Glauber dynamics of the three-state Potts model on the honeycomb lattice with a site on every edge

Every site of the honeycomb lattice with a site on every edge (each corner site has 3 neighbours; each edge site has 2 neighbours) has a colour a, b or c. A configuration's weight has a factor 4 per bond with equal colours. At rate 1 each site is redrawn given the rest. Bound the generator's least nonzero decay rate Δ, for all large periodic systems whose sides are multiples of 6 cells.

All bounds and ranges are rounded outwards (lower limits down, upper ones up). The percentage width comes from the printed bounds.

Dobrushin's bound. A one-site difference between two coupled copies heals at rate 1. It spreads to a neighbour no faster than its influence, the total variation by which it changes that neighbour's law. So Δ ≥ 1 − Σ influence. Throughout, outside neighbours are treated as independent, even if shared or adjacent, which only adds cases. A site's law, as one neighbour (the partner) changes, with one row for each value of its odds, up to symmetry:
other neighbours | odds a:b:c without the partner | odds if the partner is a, b, c | influence
corner site:
ab | 4:4:1 | 16:4:1, 4:16:1, 1:1:1 | 4/7
aa | 16:1:1 | 64:1:1, 16:4:1, 16:1:4 | 16/77
edge site:
a | 4:1:1 | 16:1:1, 4:4:1, 4:1:4 | 4/9
Here 1 − max(3·4/9, 2·4/7) is −1/3, so it fails.

Pairs. Minus the generator is a sum H of projectors hₓ = 1 − (conditional average over site x), which commute unless adjacent, so H² ≥ H + Σ{h,h′} over bonds. Also {h,h′} ≥ −c(th + h′/t) for any t > 0, with c the two sites' maximal correlation given the rest. The largest distinct values:
their odds without each other | joint weights | c²
16:1:1, 4:1:1 | [[256,16,16], [4,4,1], [4,1,4]] | 64/693
16:1:1, 1:4:1 | [[64,64,16], [1,16,1], [1,4,4]] | 0.0786
4:4:1, 4:1:1 | [[64,4,4], [16,16,4], [4,1,4]] | (43 + √313)/252
4:4:1, 1:1:4 | [[16,4,16], [4,16,16], [1,1,16]] | 4/21
So c ≤ 0.4908. Then weighting corner and edge sites 5:4 multiplies each term by the neighbour's weight over the site's, and 1 − max((12/5)·0.4908, (5/2)·0.4908) is about −0.23, so it fails.

Clusters. A semidefinite program shares the products in H² among the bonds and the connected sets of k sites, so that each set's Σb{h,h′} + Σah is ≥ 0 for every boundary. Then Δ ≥ 1 − Σa, summed over the sets that contain a site.
k | shapes | boundary cases | Δ ≥ (each a constant) | Δ ≥ (each a depends on the neighbours) | unknowns in the latter | seconds
2 | 1 | 18 | fails (≈ −0.20) | fails (≈ −0.063) | 27 | 0.02
3 | 2 | 57 | fails (≈ −0.044) | 0.0159 | 82 | 0.4
4 | 2 | 82 | 0.0435 | 0.0435 | 117 | 16
Without the positive products of non-neighbours, k = 4 gives none.

Upper bound. Δ ≤ ⟨H²⟩/⟨H⟩ for any test function. Take Σεₓuₓ, with u = 1, 0, 0 on a, b, c and ε of one sign, of size 3:2 on corner and edge sites. With dₓ = hₓuₓ, the ratio is 1 + 2Σ_bonds Re(ε*ε′)⟨dd′⟩/Σ_sites |ε|²⟨d²⟩. Each average lies between its extremes over all boundary conditions of a surrounding patch:
patch | ⟨d²⟩ corner | ⟨d²⟩ edge | ⟨dd′⟩ | Δ ≤
5 sites (0.01 s) | 0.059 to 0.13 | 0.082 to 0.19 | −0.0565 to −0.0226 | 0.648
10 sites (0.03 s) | 0.074 to 0.122 | 0.102 to 0.157 | −0.0514 to −0.0284 | 0.499
12 sites (0.1 s) | 0.081 to 0.119 | 0.105 to 0.154 | −0.0505 to −0.0298 | 0.463
Per cell, the last is 1 + (−72·0.0298)/(18·0.119 + 12·0.154). So 0.0435 ≤ Δ ≤ 0.463, a width of 91% of the upper bound.